The anatomy of a DQG certificate for isobenzofuran (C₈H₆O), (10e, 10o)

The model geometry is planar C2v, with these bond lengths in Å: C1–C2 1.42; C1–C8, C2–C3 1.36; C3–C4, C7–C8 1.41; C4–C5, C6–C7 1.38; C4–C7 1.44; C5–O, C6–O 1.34; C1–H1, C2–H2 1.08; C3–H3, C8–H6 1.08; C5–H4, C6–H5 1.07. Angles: C4–C3–C2 118°, C5–C4–C3 135°, H3–C3–C2 122°, H2–C2–C3 120°, H4–C5–C4 132°. H is the Coulomb Hamiltonian of 10 electrons in the 10 natural orbitals of a ¹A₁ CASSCF/6-31G solution, with 26 inner orbitals (14 a₁, 1 b₁, 11 b₂) kept full. This finite model is defined by its integrals in double precision, and its lower bounds say nothing about the continuum.

Orbitals (C2v labels; main atomic weights):
1 (a₁): σ(C1–C2); C1/C2 2p 75%, C1/C2 2s 22%
2 (b₁): π(C–C); C4/C7 2p 47%, C3/C8 2p 26%
3 (b₁): π(C1–C2, C4–C7); C1/C2 2p 55%, C4/C7 2p 26%
4 (a₂): π(C–C); C3/C8 2p 37%, C5/C6 2p 28%, C4/C7 2p 26%
5 (a₂): nonbonding π; C5/C6 2p 47%, C3/C8 2p 30%
6 (b₁): π*(C–C, C–O); C5/C6 2p 38%, C3/C8 2p 32%
7 (a₂): π*(C1–C2, C4–C7); C1/C2 2p 51%, C4/C7 2p 28%
8 (b₁): π*(C–C, C–O); C3/C8 2p 34%, C5/C6 2p 28%, C4/C7 2p 24%
9 (a₂): π*(C–C); C4/C7 2p 42%, C3/C8 2p 27%, C1/C2 2p 22%
10 (b₂): σ*(C1–C2); C1/C2 2p 57%, C1/C2 2s 40%

The determinant Φ with occupations |2222200000⟩ lies at −381.0945 hartree. E is H's lowest singlet eigenvalue, in millihartree (mEh) from there, and −E will be called the correlation energy. Which spin and symmetry blocks of the D, Q and G conditions carry the lower bound, and which squares hold its slack?

Energy bounds are rounded outwards (lower ones down, upper ones up). The gaps and percentages that follow come from the printed numbers, except the channels' shares in Φ and Ψ, which are rounded to add up to 100%.

⟨H⟩ is linear in the one- and two-electron density matrices (the moments), so its minimum under conditions that every state obeys is a lower bound, here certified in interval arithmetic. The minimizing moments are called the optimum. With annihilators a, occupations n = a†a and their total N, ⟨B†B⟩ ≥ 0 for any linear combination B of monomials aa (D), a†a† (Q) or a†a (G). The moments are spin-invariant, and obey the sum rules ⟨X(N − 10)⟩ = ⟨XS_z⟩ = 0 for X = 1 or a†a. So the 10 electrons form 15 singlet and 30 triplet pairs, as do the 10 holes. The singlet operators are P(p,q) = (a_p↑a_q↓ + a_q↑a_p↓)/√2, P(p,p) = a_p↑a_p↓ and C(p,q) = (a†_p↑a_q↑ + a†_p↓a_q↓)/√2, and the triplets are represented by R(p,q) = a_p↑a_q↑ and M(p,q) = a†_p↑a_q↓. Each condition thus splits into a singlet and a triplet channel, which are matrices with a row for each operator.

Full CI (5,048 ¹A₁ functions) gives a state Ψ with the leading weights |2222200000⟩ 0.812, |2222020000⟩ 0.035, |2221110100⟩ 0.029, |2212111000⟩ 0.026, |2211201100⟩ 0.0086, |2122110010⟩ 0.0078 and occupations 1.983, 1.957, 1.916, 1.916, 1.828, 0.173, 0.085, 0.083, 0.041, 0.017. Ψ proves E ≤ −133.9 and is numerically exact, so a lower bound's gap to that is its own slack. DQG gives E ≥ −159.6 in 0.9 s, a gap of 25.7 mEh, or 19% of the correlation energy.

The multipliers found write H − L = Σ w B†B, with L the bound and w ≥ 0 in mEh, up to the sum rules and the spin average. So in Φ the squares add up to −L = 159.6 mEh. These are the largest, with the leading terms of each normalized B (all such details are uncertified).
block | terms of B that annihilate Φ | its other terms | w | ⟨B†B⟩ in Φ | product
G singlet B₂ | 0.90 C(1,10) − 0.18 C(3,7) + … | −0.09 C(7,3) + 0.09 C(10,1) − 0.04 C(9,3) − 0.03 C(7,2) − 0.02 C(9,2) + … | 1176 | 0.020 | 23.5
G triplet B₂ | 0.48 M(4,8) − 0.47 M(2,9) − 0.35 M(3,7) + … | −0.16 M(6,5) − 0.10 M(8,4) + 0.08 M(7,3) + 0.08 M(9,2) − 0.06 M(7,2) + … | 237 | 0.059 | 14.0
G singlet A₁ | 0.45 C(10,10) + 0.30 C(7,9) + 0.25 C(2,3) + … | 0.44 C(1,1) − 0.17 C(4,4) − 0.15 C(2,2) − 0.13 C(5,5) + … | 1237 | 0.011 | 13.6
D singlet A₁ | 0.55 P(6,8) − 0.43 P(6,6) − 0.41 P(8,8) + … | −0.16 P(5,5) + 0.12 P(4,5) − 0.07 P(4,4) + 0.06 P(2,3) − 0.05 P(3,3) + … | 198 | 0.053 | 10.5
That is 39% of the sum.

In Ψ they add up to the gap, and the bound would be exact if every B annihilated Ψ. These are the largest there.
block | terms of B that annihilate Φ | its other terms | w | ⟨B†B⟩ in Ψ | product
G singlet A₁ | 0.45 C(10,10) + 0.30 C(7,9) + 0.25 C(2,3) + … | 0.44 C(1,1) − 0.17 C(4,4) − 0.15 C(2,2) − 0.13 C(5,5) + … | 1237 | 0.0010 | 1.24
G singlet B₂ | 0.39 C(8,9) − 0.35 C(2,4) + 0.28 C(6,7) + … | −0.09 C(6,5) + 0.05 C(7,2) + 0.05 C(9,3) − 0.04 C(6,4) − 0.04 C(8,5) + … | 492 | 0.0024 | 1.18
G singlet B₂ | 0.43 C(3,7) − 0.41 C(2,7) − 0.37 C(3,9) + … | 0.05 C(9,2) + 0.04 C(8,5) + 0.03 C(6,4) − 0.03 C(7,2) − 0.03 C(9,3) + … | 131 | 0.0075 | 0.983
G singlet B₂ | 0.90 C(1,10) − 0.18 C(3,7) + … | −0.09 C(7,3) + 0.09 C(10,1) − 0.04 C(9,3) − 0.03 C(7,2) − 0.02 C(9,2) + … | 1176 | 0.00083 | 0.976
That is 17% of the sum.

Each channel's share of those two sums, over all its squares before rounding, and the bound without it:
channel | rows | in Φ | in Ψ | E ≥ without it | factor on the gap
D singlet | 55 | 16% | 12% | −165.0 | ×1.21
D triplet | 45 | < 1% | 7% | −160.5 | ×1.04
Q singlet | 55 | 14% | 9% | −163.7 | ×1.16
Q triplet | 45 | < 1% | 5% | −159.8 | ×1.01
G singlet | 100 | 47% | 43% | −1691 | ×60.6
G triplet | 100 | 23% | 24% | −179.6 | ×1.78

Without the G singlet, the optimum violates G, for example on orbitals 1 [σ(C1–C2)], 4 [π(C–C)] and 5 [nonbonding π]. Take B₁ = a†₁↑a₄↑ and B₂ = a†₁↑a₅↑.
rounded mean of | Ψ | optimum
B₁†B₁ = (1−n₁↑)n₄↑ = n₄↑ − n₁↑n₄↑ | 0.008 | 0.133
B₂†B₂ = (1−n₁↑)n₅↑ = n₅↑ − n₁↑n₅↑ | 0.008 | 0.116
B₁†B₂ = (1 − n₁↑)a†₄↑a₅↑ | 0.000 | 0.356
In the last column the cross term's size exceeds the Cauchy–Schwarz limit √(0.133×0.116) = 0.124. For B = B₁ − B₂, ⟨B†B⟩ = 0.133 + 0.116 − 2×0.356 = −0.463, against 0.016 in Ψ.

Without the G triplet, the optimum violates G, for example on orbitals 1 [σ(C1–C2)] and 10 [σ*(C1–C2)]. Take B₁ = a†₁↑a₁↓ and B₂ = a†₁₀↑a₁₀↓.
rounded mean of | Ψ | optimum
B₁†B₁ = (1−n₁↑)n₁↓ = n₁↓ − n₁↑n₁↓ | 0.003 | −0.001
B₂†B₂ = (1−n₁₀↑)n₁₀↓ = n₁₀↓ − n₁₀↑n₁₀↓ | 0.003 | −0.001
B₁†B₂ = a†₁↓a₁↑a†₁₀↑a₁₀↓ = a†₁↓a†₁₀↑a₁₀↓a₁↑ | −0.002 | −0.007
The last column's −0.001 for B₁ is already impossible, and the cross term makes it worse. For B = B₁ + B₂, ⟨B†B⟩ = −0.001 − 0.001 − 2×0.007 = −0.016, against 0.002 in Ψ.

Without the D singlet, the optimum violates D, for example on orbitals 5 [nonbonding π], 6 [π*(C–C, C–O)] and 10 [σ*(C1–C2)]. Take B₁ = a₅↓a₅↑, B₂ = a₆↓a₆↑ and B₃ = a₁₀↓a₁₀↑.
rounded mean of | Ψ | optimum
B₁†B₁ = n₅↑n₅↓ | 0.875 | 0.871
B₂†B₂ = n₆↑n₆↓ | 0.047 | 0.064
B₃†B₃ = n₁₀↑n₁₀↓ | 0.005 | 0.007
B₁†B₂ = a†₅↑a†₅↓a₆↓a₆↑ | −0.182 | −0.197
B₁†B₃ = a†₅↑a†₅↓a₁₀↓a₁₀↑ | −0.001 | −0.042
B₂†B₃ = a†₆↑a†₆↓a₁₀↓a₁₀↑ | 0.001 | −0.019
For B = B₁ + 3B₂ + 4B₃, the last column gives ⟨B†B⟩ = 0.871 + 9×0.064 + 16×0.007 − 6×0.197 − 8×0.042 − 24×0.019 = −0.415, against 0.302 in Ψ.

Without the Q singlet, the optimum violates Q, for example on orbitals 1 [σ(C1–C2)], 5 [nonbonding π] and 6 [π*(C–C, C–O)]. Take B₁ = a†₆↑a†₆↓, B₂ = a†₅↑a†₅↓ and B₃ = a†₁↑a†₁↓.
rounded mean of | Ψ | optimum
B₁†B₁ = (1−n₆↑)(1−n₆↓) = 1 − n₆↑ − n₆↓ + n₆↑n₆↓ | 0.874 | 0.863
B₂†B₂ = (1−n₅↑)(1−n₅↓) = 1 − n₅↑ − n₅↓ + n₅↑n₅↓ | 0.047 | 0.063
B₃†B₃ = (1−n₁↑)(1−n₁↓) = 1 − n₁↑ − n₁↓ + n₁↑n₁↓ | 0.005 | 0.007
B₁†B₂ = a₆↓a₆↑a†₅↑a†₅↓ = a†₅↑a†₅↓a₆↓a₆↑ | −0.182 | −0.195
B₁†B₃ = a₆↓a₆↑a†₁↑a†₁↓ = a†₁↑a†₁↓a₆↓a₆↑ | −0.005 | −0.074
B₂†B₃ = a₅↓a₅↑a†₁↑a†₁↓ = a†₁↑a†₁↓a₅↓a₅↑ | 0.002 | −0.004
For B = B₁ + 3B₂ + 4B₃, the last column gives ⟨B†B⟩ = 0.863 + 9×0.063 + 16×0.007 − 6×0.195 − 8×0.074 − 24×0.004 = −0.316, against 0.293 in Ψ.

Without the D triplet, the optimum violates D, for example on orbitals 1 [σ(C1–C2)] and 10 [σ*(C1–C2)]. For B = a₁₀↑a₁↑, B†B = n₁↑n₁₀↑ has the mean 0.0006 in Ψ, but −0.0011 in that optimum.

Dropping a single symmetry block of G gives these lower bounds, and factors on the gap.
symmetry | rows | singlet | triplet
A₁ | 34 | −1090 (×37.2) | −167.2 (×1.30)
A₂ | 16 | −160.6 (×1.04) | −159.6 (×1.00)
B₁ | 16 | −161.6 (×1.08) | −159.6 (×1.00)
B₂ | 34 | −556 (×16.4) | −173.9 (×1.56)